Choosing N-representability conditions beyond P, Q and G: 9 electrons in 6 orbitals of the radical cation of sulfur trioxide

O₃S⁺, the radical cation of sulfur trioxide (SMILES O=S(=O)=O, with its heavy atoms numbered from the left). It lies in the xz plane. Bond lengths in Å: O1–S, S–O4 1.42. We keep 9 electrons in 6 localized ROHF/6-31G* orbitals of the doublet, and freeze the other 30. Filled in the mean field: 1 = py(O3), 2 = p(O1), 3 = πy(S–O4), 4 = p(O4). Half filled: 5 = p(O3). Empty: 6 = πy*(O1–S–O4).

H = Σ h_pq E_pq + ½ Σ (pq|rs)(E_pq E_rs − δ_qr E_ps), where E_pq = a_p†a_q + b_p†b_q, and a and b annihilate up and down electrons. Our bounds are for this finite model, defined by these rounded integrals, with h_pq = h_qp, (pq|rs) = (qp|rs) = (rs|pq) and all others zero. Repulsion integrals under 2 were replaced by their mean field. All energies are in millihartree.
h11 = −3867, h22 = −3344, h33 = −3966, h44 = −4012, h55 = −3866, h66 = −3414, h13 = −14, h16 = −37, h24 = −34, h25 = −123, h36 = −165, h45 = 5
(11|11) = 727, (11|22) = 243, (11|33) = 248, (11|44) = 243, (11|55) = 663, (11|66) = 347, (22|22) = 694, (22|33) = 252, (22|44) = 251, (22|55) = 260, (22|66) = 380, (33|33) = 634, (33|44) = 601, (33|55) = 254, (33|66) = 406, (44|44) = 694, (44|55) = 260, (44|66) = 380, (55|55) = 743, (55|66) = 332, (66|66) = 422
(13|13) = 5, (15|15) = 34, (16|16) = 55, (24|24) = 3, (25|25) = 22, (26|26) = 8, (34|34) = 29, (35|35) = 2, (36|36) = 98, (45|45) = 22, (46|46) = 8, (56|56) = 5
(11|13) = −5, (11|16) = 119, (11|24) = −4, (11|25) = 57, (11|36) = −44, (11|45) = −57, (22|13) = 9, (22|16) = −31, (22|25) = −72, (22|36) = −47, (22|45) = −6, (33|13) = −15, (33|16) = −39, (33|25) = 6, (33|36) = 123, (33|45) = 56, (44|13) = −17, (44|16) = −31, (44|25) = 6, (44|36) = 128, (44|45) = 72, (55|13) = −7, (55|16) = 109, (55|24) = −6, (55|25) = 63, (55|36) = −30, (55|45) = −63, (66|13) = 6, (66|16) = −23, (66|24) = 2, (66|25) = −6, (66|36) = −9, (66|45) = 6
(12|15) = 4, (13|16) = −8, (13|25) = −2, (13|36) = −17, (13|45) = −3, (14|15) = −4, (14|34) = −2, (15|56) = 10, (16|24) = −2, (16|25) = 17, (16|45) = −17, (23|26) = −2, (24|36) = −4, (25|36) = 3, (25|45) = −7, (34|35) = 4, (34|46) = 11, (34|56) = 3, (35|46) = 3, (36|45) = 30

How cheaply can we bound the energy E of the lowest doublet to within 0.1? The variational 2-RDM (two-electron reduced density matrix) lower bound, or bootstrap, is a semidefinite program. Its unknowns are the one- and two-body moments (expectation values), and it minimizes ⟨H⟩ under conditions that the true state meets. The moments that it finds, the minimizer, need not be those of any state. They can be taken real, and averaged over spin rotations and the changes of orbitals' signs that leave H unchanged. For an open shell, averaging over rotations makes the program smaller but the bound weaker. We start with the sum rules ⟨N⟩ = 9, ⟨E_pq N⟩ = 9⟨E_pq⟩ and ⟨S²⟩ = ¾, and with ⟨O†O⟩ ≥ 0 for every O that removes two electrons (the P condition), adds two (Q) or moves one (G). At each step we try further conditions, going on to larger ones, up to a limit, if none gains much. We shortlist them by their results, and from that list keep the cheapest that meets the target, or else the cheapest that gains at least two thirds as much as the best.

For orbital 1, say, α1 = a1†a1, β1 = b1†b1, α1′ = 1 − α1, n1 = E11, m1 = 2 − n1, q1 = n1 − 1, S1 is its spin, and z1 and s1 project on zero and single occupation. A configuration lists the number of electrons in each orbital. The upper bound comes from a trial state, here the lowest doublet eigenvector, at −21443.378. Its main configurations, with their weights rounded down, are 222210 94.2%, 122121 1.3%, 222120 1.1%, 220212 0.94%, 112221 0.79%, 221121 0.45%. Numbers are computed in floating point unless they are called proved. Proved bounds are rounded outwards. Unproved energies and gains can be off by 1 in their last digit, as we round them so that they add up. Working uses the printed numbers, an expectation value given without working uses the unrounded moments, and a 0 may be a small number rounded.

Step 1. P, Q and G give −21445.398, which leaves a gap of 2.020. We show a few of the moments, rounded, in units of 10⁻⁴. We mostly pick ones that differ a lot from the trial state's, or that a test below depends on.
moment | meaning | trial state | minimizer
m1 | holes in py(O3) | 281 | 396
z3 | πy(S–O4) empty | 97 | 113
m1m3 | holes in py(O3) times holes in πy(S–O4) | 8 | 136
m1n6 | holes in py(O3) times electrons in πy*(O1–S–O4) | 324 | 515
m3n6 | holes in πy(S–O4) times electrons in πy*(O1–S–O4) | 460 | 528
S1·S3 | spin correlation of py(O3) and πy(S–O4) | −6 | 29
E61 | an electron from py(O3) to πy*(O1–S–O4) | −757 | −862
Against the trial state, the minimizer changes the terms of H that move no electrons by +4.62. Among the others, it saves most on moving an electron from py(O3) to πy*(O1–S–O4) (−3.22), then a pair from py(O3) to πy*(O1–S–O4) (−2.23), then a pair from πy(S–O4) to πy*(O1–S–O4) (−1.42).

Erdahl's T2 condition is ⟨O†O + OO†⟩ ≥ 0 for any sum O of products of a creator followed by two annihilators. The three-body terms cancel. The negative eigenvalues of the whole T2 matrix, over spin orbitals, add up to −1552 in those units, with most weight on products of the orbitals 3†16 (12%), 1†36 (9%), 6†16 (8%) and 6†36 (7%).

To find the numbered tests, we scan thousands of simple inequalities at the minimizer, and pick a few that it breaks, favouring short ones with a large estimated gain. For contrast, we sometimes add one that it meets.

T1 is like T2, but for products of three annihilators.
(1) This tests the amplitude for moving an electron from py(O3) to πy(S–O4) with the T1 operators u = a1b3a6, v = a1a6b6 and w = a3b3a6, writing (u,v) for ⟨u†v + vu†⟩.
(u,u) = ⟨α1β3α6 + α1′β3′α6′⟩ = ⟨α6 + α1′β3′ − α1′α6 − β3′α6⟩ = 301 + 24 − 197 − 116 = 12
(v,v) = ⟨α1α6β6 + α1′α6′β6′⟩ = ⟨α1′ − α1′α6 − α1′β6 + α6β6⟩ = 198 − 197 − 61 + 154 = 94
(w,w) = ⟨α3β3α6 + α3′β3′α6′⟩ = ⟨α6 + α3′β3′ − α3′α6 − β3′α6⟩ = 301 + 113 − 148 − 116 = 150
(u,v) = ⟨b6†b3α1′ − b6†b3α6⟩ = 12 − 38 = −26
(u,w) = ⟨−a3†a1β3′ + a3†a1α6⟩ = −3 + 50 = 47
(v,w) = ⟨−a1†b6†b3a3⟩ = 23
For O = 3u + v − w, (O,O) = 9(12) + 94 + 150 + 6(−26) − 6(47) − 2(23) = −132, which is impossible. The trial state gives 140.

(2) W = 3 S3·S6 − 5 S1·S3 vanishes unless πy(S–O4) has an unpaired electron. If only orbital 6 has one too, W ≥ −9/4, and if only 1 has, W ≥ −5/4. If both have, W is −½ in the quartet and −3 or 4 in the doublets. So W ≥ −3 s3.
⟨3 s3 + 3 S3·S6 − 5 S1·S3⟩ = 3(69) + 3(−48) − 5(29) = −82, which is impossible. The trial state gives 94.

T2′ extends T2 by letting each of its two squares add its own single annihilators, on any of the same orbitals, to O. Braces limit O to some orbitals. Three sets in braces give the orbitals for each of O's three factors. We can ask that a few orbitals have a positive reduced density matrix, with only the electron numbers and spins that the other orbitals can complete. Its higher moments are new unknowns, shared with any other condition on those orbitals.
A condition's cost is its number of Lagrange multipliers: one for an equation or inequality, and r(r + 1)/2 for each spin block with r rows, which makes 2034 for P, Q and G. Its least eigenvalue is that of its matrix at the current minimizer, in the moments' units, with a row for each distinct product of operators. Its gain is the rise in the bound when we add it and solve again. A density matrix has a row for each allowed state. Higher moments are chosen to make the least eigenvalue as large as possible, even where kept conditions share them.
To search for good orbitals for a type of condition, we estimate the gains of many choices, solve with up to three of the most promising, and list the best. Other candidates may just take the orbitals of a numbered test. In all we solve with 10 conditions, and list 5.
condition | cost | least eigenvalue | gain
T2′ on {1,3}†{1}{3} | 39 | −16 | 0.041
T2 on {1,3} | 39 | −16 | 0.032
density matrix of {1,5,6} | 70 | −8.7 | 0.914
density matrix of {1,3,6} | 70 | −8.5 | 0.716
T2 on {1,3}†{1,6}{3,6} | 126 | −34 | 0.345
We keep the density matrix of {1,5,6}, and the gap falls to 1.106.

Step 2.
moment | meaning | trial state | minimizer
q5 | excess electrons in p(O3) | 433 | 524
s5 | p(O3) singly occupied | 9567 | 9476
m1n6 | holes in py(O3) times electrons in πy*(O1–S–O4) | 324 | 432
m3n6 | holes in πy(S–O4) times electrons in πy*(O1–S–O4) | 460 | 507
E61 | an electron from py(O3) to πy*(O1–S–O4) | −757 | −801

The negative eigenvalues of T1 add up to −16, led by 136 (68%), 336 (13%), 166 (11%) and 366 (6%). Those of T2 add up to −820, led by 3†16 (14%), 6†16 (12%), 6†36 (7%) and 1†36 (6%).

(3) X = α1′ + β1′ + α3′ − α6 takes integer values, so X(X − 1) ≥ 0.
⟨½X(X − 1)⟩ = ⟨α6 + α1′β1′ + α1′α3′ + β1′α3′ − α1′α6 − β1′α6 − α3′α6⟩ = 289 + 21 + 26 + 16 − 171 − 45 − 144 = −8, which is impossible. The trial state gives 1.2.

(4) The spin of p(O3) can couple to πy(S–O4) only while that holds one electron, and S3·S5 is −¾ in a singlet and ¼ in a triplet. So S3·S5 ≤ ¼ s3.
⟨¼ s3 − S3·S5⟩ = ¼(78) − 15 = 4.5, so it holds. The trial state gives 17.5.

We solve with 12 conditions, and list 6.
condition | cost | least eigenvalue | gain
(3) alone | 1 | – | 0.063
density matrix of {3,5} | 14 | 0.05 | 0.000
T2 on {6}†{1,6}{3,6} | 34 | −19 | 0.126
T1 on {1,3,6} | 37 | −6.1 | 0.017
T2 on {1,2} | 39 | 35 | 0.000
density matrix of {1,3,6} | 70 | −4.6 | 0.460
We keep the density matrix of {1,3,6}, and the gap falls to 0.646.

Step 3.
moment | meaning | trial state | minimizer
m1 | holes in py(O3) | 281 | 314
q5 | excess electrons in p(O3) | 433 | 471
s5 | p(O3) singly occupied | 9567 | 9528
E61 | an electron from py(O3) to πy*(O1–S–O4) | −757 | −787
E63 | an electron from πy(S–O4) to πy*(O1–S–O4) | −255 | −263

The negative eigenvalues of T1 add up to −3, led by 166 (71%), 366 (11%), 136 (8%) and 556 (7%). Those of T2 add up to −345, led by 6†16 (8%), 1†36 (7%), 3†16 (6%) and 6†36 (5%).

Doublet or quartet limits O to that spin.
We solve with 31 conditions, and list 12. From a long list like this one we also drop some at random, but never the best of all.
condition | cost | least eigenvalue | gain
density matrix of {1,2} | 14 | 0.04 | 0.000
T2 on {6}†{1,6}{3,6} | 34 | 5.8 | 0.000
T1 on {1,2,3} | 37 | 9569 | 0.000
T2′ on {1,2} | 81 | 12 | 0.000
T2 on {2,4,5}†{3}{1,3,6} | 141 | −6.5 | 0.043
density matrices of {1,2,3}, {1,2,4} and {1,2,5} | 210 | −0.01 | 0.016
T1 on {1,2,3,4} | 220 | 9458 | 0.000
density matrix of {1,3,5,6} | 297 | −1.9 | 0.375
T2′ on {4,5}†{1,3,6}{1,3,6} | 427 | −5.8 | 0.048
T2′ on {1,2,3} | 606 | 9.1 | 0.000
T1 on {1,2,3,4,5} | 875 | 155 | 0.000
quartet T2 on {1,3,4,5,6}†{1,3,5,6}{2,3,5,6} | 1275 | −4.5 | 0.081
The last addition has cut the gain of T2 on {6}†{1,6}{3,6} from 0.126 to 0.000. We keep the density matrix of {1,3,5,6}, and the gap falls to 0.271.

Step 4.
moment | meaning | trial state | minimizer
m1 | holes in py(O3) | 281 | 296
n6 | electrons in πy*(O1–S–O4) | 541 | 559
S1·S4 | spin correlation of py(O3) and p(O4) | 4 | 10
E61 | an electron from py(O3) to πy*(O1–S–O4) | −757 | −775
E61E52 | electrons from py(O3) to πy*(O1–S–O4) and from p(O1) to p(O3) | −1220 | −1277
Against the trial state, the minimizer changes the terms of H that move no electrons by +1.039. Among the others, it saves most on moving an electron from py(O3) to πy*(O1–S–O4) (−0.427), then two electrons from py(O3) and p(O1) to p(O3) and πy*(O1–S–O4) (−0.193), then two electrons from πy(S–O4) and p(O4) to p(O3) and πy*(O1–S–O4) (−0.181).

The whole T1 matrix has hardly any negative part. The negative eigenvalues of T2 add up to −179, led by 1†36 (7%), 3†36 (6%), 1†16 (5%) and 6†16 (4%).

We solve with 5 conditions, and list 3.
condition | cost | least eigenvalue | gain
T1 on {1,2,3,4} | 220 | 9463 | 0.000
T2 on {2,4,5}†{1,3,6}{1,3,6} | 423 | −2.9 | 0.024
density matrices of {1,2,5,6} and {2,4,5,6} | 594 | −0.21 | 0.100
We keep the density matrices of {1,2,5,6} and {2,4,5,6}, and the gap falls to 0.171.

Step 5. The unit is now 10⁻⁵.
moment | meaning | trial state | minimizer
S1·S3 | spin correlation of py(O3) and πy(S–O4) | −56 | −84
S1·S4 | spin correlation of py(O3) and p(O4) | 41 | 124
S4·S6 | spin correlation of p(O4) and πy*(O1–S–O4) | −12 | −70
E61 | an electron from py(O3) to πy*(O1–S–O4) | −7566 | −7702
E51E64 | electrons from py(O3) to p(O3) and from p(O4) to πy*(O1–S–O4) | −8401 | −9561

The whole T1 matrix has hardly any negative part. The negative eigenvalues of T2 add up to −1224, led by 1†36 (12%), 3†36 (7%), 6†16 (6%) and 1†16 (5%).

We solve with 16 conditions, and list 8.
condition | cost | least eigenvalue | gain
T2 on {2,4,5}†{1,3,6}{1,3,6} | 423 | −36 | 0.025
T1 on {1,2,3,4,5} | 875 | 1403 | 0.000
T2 on {2,4,5,6}†{1,3}{1,3,4,6} | 1386 | −39 | 0.031
T2′ on {1,2,3,4,5,6}†{3,6}{3,5,6} | 2001 | −17 | 0.015
all of T1 | 2695 | 28 | 0.000
quartet T2 on {1,2,3,4,5}†{1,3,4,5,6}{2,3,4,5,6} | 2850 | −8.8 | 0.013
T2′ on {1,3,4,6} | 2928 | −2.2 | 0.002
T2′ on {1,3,4,5,6}†{1,3,5,6}{1,3,5,6} | 4560 | −40 | 0.066
We keep T2′ on {1,3,4,5,6}†{1,3,5,6}{1,3,5,6}, and the gap falls to 0.105.

Step 6.
moment | meaning | trial state | minimizer
s5 | p(O3) singly occupied | 95669 | 95577
S1·S3 | spin correlation of py(O3) and πy(S–O4) | −56 | −75
S4·S6 | spin correlation of p(O4) and πy*(O1–S–O4) | −12 | 4
E61 | an electron from py(O3) to πy*(O1–S–O4) | −7566 | −7644
E61E54 | electrons from py(O3) to πy*(O1–S–O4) and from p(O4) to p(O3) | 15895 | 16163

The whole T1 matrix has hardly any negative part. The negative eigenvalues of T2 add up to −417, led by 1†36 (16%), 3†36 (10%), 6†16 (7%) and 1†16 (6%).

We solve with 5 conditions, and list 4.
condition | cost | least eigenvalue | gain
density matrices of {1,2,3}, {1,2,4}, {1,3,4} and {1,4,5} | 280 | 0 | 0.000
density matrix of {1,3,4,6} | 297 | −0.69 | 0.020
T2 on {2,4,5,6}†{1,3}{1,3,4,6} | 1386 | −3.4 | 0.002
all of T1 | 2695 | 29 | 0.000
We keep the density matrix of {1,3,4,6}, and the gap falls to 0.085.

These six additions cost 5888, and meet the target. Leaving out each addition in turn would lose 0.000, 0.000, 0.058, 0.076, 0.055 and 0.020. So the density matrix of {1,5,6}, the costliest that the target can spare, could now be dropped, which would save 70 and leave a gap of 0.085. For comparison, P, Q and G would leave 1.750 with all of T1 at a cost of 2695, or 0.008 with all of T2′ at a cost of 30201.

For the member of the multiplet with Sz = S, which S₊ annihilates, instead of the average over rotations, P, Q and G alone would cost 5772 and leave an energy gap of 1.095.

For the conditions that we kept, the Lagrange multipliers write H as a constant plus terms with nonnegative expectation values (a sum-of-squares certificate, too long to print). Rounding them and the trial state, checking in exact arithmetic and rounding the result outwards proves −21443.464 ≤ E ≤ −21443.377.
Evaluating the certificate in the trial state shows where the remaining gap is, rounded so as to add up: 0.012 in Q, 0.041 in G, 0.001 in the density matrix of {1,3,5,6}, 0.004 in the density matrices of {1,2,5,6} and {2,4,5,6}, 0.026 in T2′ on {1,3,4,5,6}†{1,3,5,6}{1,3,5,6} and 0.001 in the density matrix of {1,3,4,6}. The other conditions have under 0.001 each.